Rabi model: fifth level of a sector

A doublet (σz = ±1, σ₊ = σ₋† = |↑⟩⟨↓|) couples to an untruncated oscillator a. In units of a's quantum,
H = a†a + 2.5σz + 0.6(a + a†)(σ₊ + σ₋).
Enclose the fifth-lowest eigenvalue E among the states that H connects to |0,↑⟩ (no quanta).

Bounds are rounded outwards (lower ones down, upper ones up). Gaps come from the printed numbers.

aσ₋ annihilates |0,↑⟩, and a†σ₋ and a†σ₊ alternately generate |0,↑⟩, |1,↓⟩, |2,↑⟩, |3,↓⟩, |4,↑⟩, …. In this chain d(n) = ⟨n|H|n⟩ and β(n) = ⟨n−1|H|n⟩², counting sites from 0.
|2j,↑⟩: d(2j) = 2j + 2.5, β(2j) = 0.36(2j).
|2j+1,↓⟩: d(2j+1) = (2j+1) − 2.5 = 2j − 1.5, β(2j+1) = 0.36(2j+1).
Thus d = 2.5, −1.5, 4.5, 0.5, 6.5, 2.5, 8.5, 4.5, … and β = 0, 0.36, 0.72, 1.08, 1.44, 1.8, 2.16, 2.52, ….

For any weight q > 0, a link can lower the energy by at most qψ(n)² + (β/q)ψ(n−1)², by a completed square. So H ≥ diag R, with R(n) = d(n) − q(n) − β(n+1)/q(n+1) and q(0) = 0. For the tail, q(2j) = 0.64(2j) and q(2j+1) = 0.25(2j+1) give
R(2j) = 2j + 2.5 − 0.64(2j) − 1.44 = 0.72j + 1.06,
R(2j+1) = 2j − 1.5 − 0.25(2j+1) − 0.5625 = 1.5j − 2.3125.
Beyond site 11, R(n) ≥ R(12) = 5.38 ≥ x = 3.582, so there the pivots of H − x, eliminated inwards by p(n) = d(n) − x − β(n+1)/p(n+1), are at least q(n). From q(12) = 7.68, rounding down:
p(11): 4.918 − 4.32/7.68 → 4.355
p(10): 8.918 − 3.96/4.355 → 8.008
p(9): 2.918 − 3.6/8.008 → 2.468
p(8): 6.918 − 3.24/2.468 → 5.605
p(7): 0.918 − 2.88/5.605 → 0.404
p(6): 4.918 − 2.52/0.404 → −1.32
p(5): −1.082 + 2.16/1.32 → 0.554
p(4): 2.918 − 1.8/0.554 → −0.332
p(3): −3.082 + 1.44/0.332 → 1.255
p(2): 0.918 − 1.08/1.255 → 0.057
p(1): −5.082 − 0.72/0.057 → −17.714
p(0): −1.082 + 0.36/17.714 → −1.062
With four negative pivots, Sylvester's law of inertia allows at most four levels below x, so E ≥ 3.582.

Cutting the chain after site 11 can only raise each level (Ritz). At x = 3.584, rounding up:
p(11): 4.916 → 4.916
p(10): 8.916 − 3.96/4.916 → 8.111
p(9): 2.916 − 3.6/8.111 → 2.473
p(8): 6.916 − 3.24/2.473 → 5.606
p(7): 0.916 − 2.88/5.606 → 0.403
p(6): 4.916 − 2.52/0.403 → −1.337
p(5): −1.084 + 2.16/1.337 → 0.532
p(4): 2.916 − 1.8/0.532 → −0.467
p(3): −3.084 + 1.44/0.467 → 0.001 (one more unit, to avoid 0)
p(2): 0.916 − 1.08/0.001 → −1079.084
p(1): −5.084 + 0.72/1079.084 → −5.083
p(0): −1.084 + 0.36/5.083 → −1.013
Five are negative, so E < 3.584.

Likewise, with more digits and enough sites to converge, for levels 1 to 6:
level | uncoupled | lower | upper
1 | −1.5 | −1.7123 | −1.7122
2 | 0.5 | 0.0252 | 0.0253
3 | 2.5 | 1.7933 | 1.7934
4 | 2.5 | 2.5821 | 2.5822
5 | 4.5 | 3.5824 | 3.5825
6 | 4.5 | 4.8345 | 4.8346
Levels 3 and 4 stay at least 0.788 apart.

Levels 4 to 6 have the mean spacing D ≈ 1.13. Each row is a separate certificate, whose pivots keep more digits than the worked ones.
last site kept | lower (pivots) | upper (chain cut there) | gap/D | time
4 | 0.68 (tail) | 6.76 | 5.4 | 3 ms
5 | 2.18 (tail) | 4.84 | 2.4 | 3 ms
7 | 3.53 | 4.04 | 0.45 | 5 ms
9 | 3.577 | 3.597 | 0.018 | 4 ms
12 | 3.582395 | 3.582421 | 2.3e-5 | 3 ms
14 | 3.582408918 | 3.582409013 | 8.4e-8 | 4 ms
(tail): set by the least R further out.

The uncertified eigenvector's largest weights are 78.7% on |7,↓⟩, 7.2% on |8,↑⟩ and 5.1% on |6,↑⟩, with ⟨a†a⟩ ≈ 7.00 and ⟨σz⟩ ≈ −0.735.